Error bounds on the dipole moment μ_z of cyclopropenethione

Cyclopropenethione, C₃H₂S, is the planar ring C(S)–CH–CH, numbered 1 to 3 in that order, with S4 on C1. The ring atoms lie on a circle in the yz plane, with z pointing from its centre to C1 and numbers increasing from +z towards +y, and outside bonds are radial. Its bonds, and their symmetric copies, are C1–C2 = 1.43, C2–C3 = 1.34, C1–S4 = 1.62 and C–H = 1.09 Å. Ĥ is the Coulomb Hamiltonian of 4 π electrons (32 more are frozen) in 4 orbitals: π₁² π₂² of Hartree–Fock (RHF) in cc-pVDZ, and the 2 virtual π combinations closest to the STO-3G space. Its rounded integrals define a finite-basis problem, not the continuum one. Energies are in mEh, with totals counted from E(RHF) = −512.207 Eh. The Fock levels are π₁ −538, π₂ −335 (71% on S4), π₃ 221 (50% each on C2 and C3) and π₄ 227 (61% on C1). Percentages are uncertified weights of orbitals on atoms and, below, of vectors in excitations i → a of the RHF determinant (only the largest are listed).

ψ is the lowest of 12 ¹A₁ states (in C₂v), and A is the dipole moment μ_z, Σqz over all charges q, about the centre of nuclear charge (in D). Operators are projected on these states. Atomic orbitals are the valence STO-3G functions, projected on the active orbitals and Löwdin-orthogonalized. Enclose ⟨A⟩ in ψ from the means E, a and standard deviations σ, Δ of Ĥ, A in trial states φ: the normalized Møller–Plesset wavefunctions through a given order. A sharp floor under the second level may be used. Bounds are rounded outwards. Widths are taken from the printed bounds; other table entries, intermediate steps and diagnostics use unrounded values.

As an exception, ratios quoted in the text come from the printed numbers. Bounds on sin θ and the margin after ± are rounded up, and the worst-case cos θ down.

The one-electron matrix of A has the rounded eigenvalues −6.55, 0.79, 7, 7.04, and the frozen electrons add −7.56. Filling the unrounded ones from either end with 2 pairs gives A₋ = −19.1 ≤ A ≤ A₊ = 20.6. Shell by shell, RHF gives −7.563 (frozen electrons) + 2×4.140 (π₁) − 2×3.057 (π₂) ≈ −5.40. The determinant's Δ² = 2×4.05² (π₂ → π₄) + 2×1.05² (π₁ → π₄) ≈ 5.92², and its σ² = 160² is 32% π₁² → π₃², 22% π₁² → π₄² and 21% π₁ π₂ → π₃². The second ¹A₁ level (86% π₂ → π₄), rounded down, is β = 288. A verified Cholesky factorization of Ĥ − β plus a rank-one term proves that only ψ lies below it (this step needs the whole matrix, and is not timed below).

Write ψ = φ cos θ + χ sin θ, with χ ⊥ φ. Any admixture of levels above β adds to the spread of φ's energy, so (Temple, Eckart) tan θ ≤ σ/(β − E), which for order 1 is 61.65/(288 + 25.3): at worst, sin θ = 0.1931 and cos θ = 0.9811. If B ⪰ 0 has mean b in φ, Cauchy–Schwarz gives ⟨B⟩ ≥ ⟨ψ|B|φ⟩²/b ≥ (b cos θ − Δ sin θ)²/b for a positive bracket (Weinhold). Here a = −5.35 and Δ = 5.645. For B = A + 19.1 the bracket is 13.75×0.9811 − 5.645×0.1931 = 12.40, so ⟨A⟩ ≥ −19.1 + 12.40²/13.75 ≈ −8.0. For B = 20.6 − A the bracket is 25.95×0.9811 − 5.645×0.1931 = 24.37, so ⟨A⟩ ≤ 20.6 − 24.37²/25.95 ≈ −2.2. Without Δ, the bound a ± (A₊ − A₋) sin θ = −5.35 ± 7.67 is 2.6 times as wide.

The same steps for each trial state, with the milliseconds taken to find it, give:
φ | dimension | ms | E | σ | a | Δ | sin θ ≤ | lower | upper
RHF | 1 | <0.1 | 0.0 | 160 | −5.40 | 5.92 | 0.486 | −13.1 | 5.5
order 1 | 9 | 0.1 | −25.3 | 61.7 | −5.35 | 5.64 | 0.194 | −8.0 | −2.2
order 2 | 12 | 0.2 | −29.4 | 29.3 | −5.09 | 5.63 | 0.0920 | −6.3 | −3.8
order 3 | 12 | 0.3 | −30.4 | 15.7 | −4.90 | 5.62 | 0.0492 | −5.5 | −4.2
order 4 | 12 | 0.4 | −30.7 | 8.67 | −4.77 | 5.62 | 0.0273 | −5.09 | −4.45
order 6 | 12 | 0.5 | −30.8 | 2.59 | −4.67 | 5.61 | 0.00814 | −4.76 | −4.57
order 8 | 12 | 0.6 | −30.8 | 0.720 | −4.634 | 5.61 | 0.00226 | −4.659 | −4.608

The RHF value, −5.3973, is first excluded by order 4, and order 8 proves that correlation in this space raises ⟨A⟩ by 0.738 to 0.790 D. ⟨A⟩ is negative, as order 1 is the first to prove. The width at order 8 is 6.6% of 0.774, the distance from RHF's −5.397 to the uncertified true −4.623.

Diagonalization (uncertified) gives E₀ = −30.84 and ⟨A⟩ = −4.6233, and locates the slack. For some of the trial states, the table compares the bound on sin θ that an exact E₀ would allow with the true value, and then shows what the error χ is made of and how much it changes ⟨A⟩:
φ | E − E₀ | Eckart's √((E − E₀)/(β − E₀)) | true sin θ | χ | cosine of χ and (A − a)φ | linear term, sin 2θ ⟨χ, Aφ⟩ | ⟨A⟩ − a
order 1 | 5.5 | 0.14 | 0.10 | 63% doubles | 0.62 | 0.70 | 0.72
order 2 | 1.4 | 0.067 | 0.055 | 47% doubles | 0.75 | 0.46 | 0.46
order 3 | 0.41 | 0.037 | 0.030 | 46% singles | 0.80 | 0.27 | 0.27
order 4 | 0.12 | 0.020 | 0.017 | 47% singles | 0.81 | 0.15 | 0.15
order 6 | 0.010 | 0.0057 | 0.0047 | 45% singles | 0.81 | 0.042 | 0.042

At order 2, the bound on sin θ is 1.7 times the truth: it allows for an error only 319 above E₀, while the root-mean-square excitation is 538.

With order 8's sin θ ≤ 0.00226, other observables are bounded too:
observable | range | RHF | a | Δ | lower | upper
double occupancy of C2, n↑n↓ in its atomic π orbital, averaged over its C₂v images | [0, 1] | 0.1722 | 0.1156 | 0.211 | 0.1146 | 0.1166
kinetic energy, ½Σp² over the 4 active electrons (in Eh) | [4.72, 8.94] | 5.0001 | 5.0282 | 0.559 | 5.0256 | 5.0308